Delsarte–Yudin bounds for 38 pure states on ℂP⁷ with the long-range repulsion −r^(3/2)

N = 38 pure states of a system with 8 levels act as classical particles. Unit vectors x and y have the distance r = √(1 − |⟨x,y⟩|²). The energy E sums −r^(3/2) over all 703 pairs, and E₀ is its minimum.

Bounds are rounded outwards (lower ones down, upper ones up). Gaps come from the printed bounds.

With t = |⟨x,y⟩|², a pair has f(t) = −(1 − t)^(3/4). The zonal polynomials of ℂP⁷ are P₁ = (8t − 1)/7, P₂ = (45t² − 18t + 1)/28, P₃ = (220t³ − 165t² + 30t − 1)/84, P₄ = (1001t⁴ − 1144t³ + 396t² − 44t + 1)/210, … By the addition theorem, each structure factor S_k = 1 + (1/19) Σ_pairs P_k(t) is a sum of squares. For h = Σ c_k P_k,
E = 722 c₀ − 19 h(1) + Σ_pairs (f − h) + 19 Σ_(k≥1) c_k S_k,
so E₀ ≥ 722 c₀ − 19 h(1) if h ≤ f and c₁, c₂, … ≥ 0.

Where should h touch f? The uniform moments are ⟨t^j⟩ = 1/8, 1/36, … If S₁ to S_m vanished, a particle's 37 partners would have Σ t^j = 38⟨t^j⟩ − 1 = 15/4, 1/18, … up to j = m. Rule m, the Gauss or Radau quadrature for these sums, puts w partners at each root t of a polynomial. As f's derivatives are nonnegative, its Hermite interpolant there is an h ≤ f. Each has c_k ≥ 0, and proves E₀ ≥ 19 Σ w f. The last column is the rule's own 1 + Σ w P_(m+1)(t), which no real configuration can make negative. All entries are calculated from the unrounded t and w.
m | polynomial | t (w) | f(t) | lower bound | S_(m+1)
1 | 148t − 15 | 0.101 (37) | −0.9230 | −648.8552 | 0.52
At m = 2 the rule needs w = −216 at t = 0. Rule 1 has S₃ = 1.3, S₄ = 0.92, S₅ = 1.0, S₆ = 1.0, S₇ = 0.99, and nothing negative up to k = 12, so by duality those degrees add nothing.

The tangent at t = 0.1 is, to 7 decimals,
h = −0.9240211 + 0.7700176(t − 0.1)
= −1.0010228 + 0.7700176t
= −0.9047706 + 0.6737654 P₁.
Here f − h = (t − 0.1)² f⁽²⁾(ξ)/2 ≥ 0, h(1) = −0.231005 and E₀ ≥ −648.856.

The best of 1000 numerical descents has, numerically, 38 inequivalent sites, with t from 0.045 to 0.141. Its verified energy gives −648.8552 ≤ E₀ ≤ −648.8420. Random positions average −634.97, so the correlation energy (the amount that the upper bound saves) is 13.87. Relative to the correlation energy, the gap is 0.095% at degree 1.

Of the remaining gap of 0.0132, Σ (f − h) supplies 99.7% (all shares are uncertified, and from unrounded values). Here the trial's pairs are assigned to the relaxed optimum's nearest shell in t:
r | partners, relaxed | partners, trial | share of gap
0.948 | 37.0 | 37 | 99.7%
The S_k supply 0.3%. Forbidding P_k at degree 1 adds the last column to the relative gap. A 0 means zero within the solvers' tolerance.
k | c_k | relaxed S_k | trial S_k | share of gap | loss
1 | 0.674 | 0 | 2.9×10⁻⁶ | 0.3% | 390%

No slack term can exceed the gap, so a ground state has every r ≥ 0.75 (by interval bounds on the last f − h; the trial's least is 0.927) and S₁ ≤ 0.0132/(19c₁) ≤ 0.0011.